Bounds on the addition energy of a wheel with 6 spokes in the extended Hubbard model

The seven sites have one orbital each, and the 12 bonds are 1–2–…–7, 1–6, 1–7, 2–7, 3–7, 4–7 and 5–7. The Hamiltonian is H = −t Σ hᵢⱼ + U Σ nᵢ↑nᵢ↓ + V Σ (nᵢ − 1)(nⱼ − 1), where hᵢⱼ = Σσ (c†ᵢσ cⱼσ + h.c.) hops along a bond. Here t = 1, U = 2 and V = 0.5 on the bonds, so energies are in units of t.

E(N) is the lowest energy of this finite lattice model with N electrons and any spin. We bound Δ = E(9) + E(7) − 2E(8).

Bounds are rounded outwards (lower ones down, upper ones up, after a tiny safety margin that can shift even round values). Differences and percentages come from the printed numbers.

The one-electron levels are −3.646, −1 (twice), 1 (twice), 1.646 and 2, so eight free electrons leave an open shell, with two in the two orbitals at 1. The interaction alone is least for occupations such as 1111111, 2111111 and 2121111, with 7, 8 and 9 electrons.

energy | N = 7 | N = 8 | N = 9 | second difference
free electrons | −10.292 | −9.292 | −8.292 | 0.000
least interaction energy | 0 | 2 | 4 | 0
best determinant found (upper bounds) | −7.510 | −5.494 | −2.805 | 0.673
Lanczos vector (upper bounds) | −7.753 | −5.730 | −3.050 | 0.657

The Lanczos vectors have spins 1/2, 1 and 1/2. To prove Δ > 0, lower bounds on E(7) and E(9) must add up to more than 2×(−5.730) = −11.460. For each N we minimize ⟨H⟩ over moments for which ⟨A†B⟩ is a positive semidefinite matrix and ⟨A†(Σnᵢ − N)⟩ = 0, averaging over the 12 permutations of the sites that preserve H, and verify the dual solution in interval arithmetic. For N = 7 and 9 every multiplet has a member with total Sᶻ = ½, so that is fixed too. Rung 0 draws A and B from 1, cᵢσ, nᵢ, nᵢ↑nᵢ↓, cᵢ↑cᵢ↓ and the spins Sᵢ, and each later rung adds a family, all together with adjoints, spin-rotated images and i ↔ j.

rung | added | most moments | seconds | E(7) ≥ | E(8) ≥ | E(9) ≥ | Δ ≥ | Δ ≤
0 | – | 49 | 0.1 | −10.001 | −7.334 | −4.370 | −2.911 | 3.865
1 | nᵢ↓cᵢ↑ on the 7 sites | 67 | 0.1 | −8.741 | −6.824 | −3.977 | −1.258 | 2.845
2 | c†c and cc on all 21 pairs (the D, Q and G conditions) | 239 | 1.0 | −7.881 | −5.913 | −3.125 | 0.454 | 1.023
3 | Sᶻᵢcⱼ↑ + S⁻ᵢcⱼ↓ on the 12 bonds | 306 | 1.0 | −7.866 | −5.884 | −3.122 | 0.472 | 0.965
4 | nᵢcⱼ↑ on the 12 bonds | 421 | 1.6 | −7.844 | −5.850 | −3.114 | 0.502 | 0.897
5 | c†ⱼ↓cᵢ↑cᵢ↓ on the 12 bonds | 572 | 2.5 | −7.832 | −5.825 | −3.109 | 0.519 | 0.847
6 | Sᶻᵢcₖ↑ + S⁻ᵢcₖ↓ on the 9 pairs i, k two bonds apart | 724 | 5.3 | −7.810 | −5.787 | −3.093 | 0.557 | 0.771

Rung 2 is the first to prove Δ > 0. By the last, eight electrons are favoured over both 7 and 9 for every chemical potential between −5.730 + 7.810 = 2.080 and −3.093 + 5.730 = 2.637. The last brackets on the three energies are 0.057, 0.057 and 0.043 wide, which makes that on Δ 0.214 wide, or 33% of the trial states' |Δ|.

Rung 6 gives these bounds when it is told less about the sector.

rung 6 with | E(7) ≥ | E(8) ≥ | E(9) ≥ | Δ ≥ | Δ ≤
no condition on Sᶻ | −7.830 | −5.787 | −3.116 | 0.514 | 0.771
only ⟨Σnᵢ⟩ = N | −7.835 | −5.792 | −3.124 | 0.501 | 0.781

These are some of the last rung's uncertified moments, with the symmetry-averaged trial states' in brackets.

moment | N = 7 | N = 8 | N = 9
⟨n₁⟩ | 1.057 (1.058) | 1.223 (1.226) | 1.384 (1.387)
⟨n₇⟩ | 0.657 (0.655) | 0.662 (0.646) | 0.694 (0.678)
Σ⟨nᵢ↑nᵢ↓⟩ | 1.407 (1.463) | 1.902 (1.964) | 2.629 (2.675)

Around other electron numbers, rung 6 gives:

N | E(N) ≥ | E(N) ≤ | Δ ≥ | trial Δ | Δ ≤
4 | −8.052 | −8.044 | – | – | –
5 | −8.936 | −8.905 | 0.262 | 0.285 | 0.347
6 | −9.496 | −9.481 | 2.216 | 2.304 | 2.334
7 | −7.810 | −7.753 | 0.223 | 0.295 | 0.409
8 | −5.787 | −5.730 | 0.557 | 0.657 | 0.771
9 | −3.093 | −3.050 | 0.325 | 0.387 | 0.473
10 | 0.012 | 0.017 | 0.905 | 0.949 | 0.959
11 | 4.032 | 4.033 | 0.647 | 0.653 | 0.655
12 | 8.701 | 8.702 | – | – | –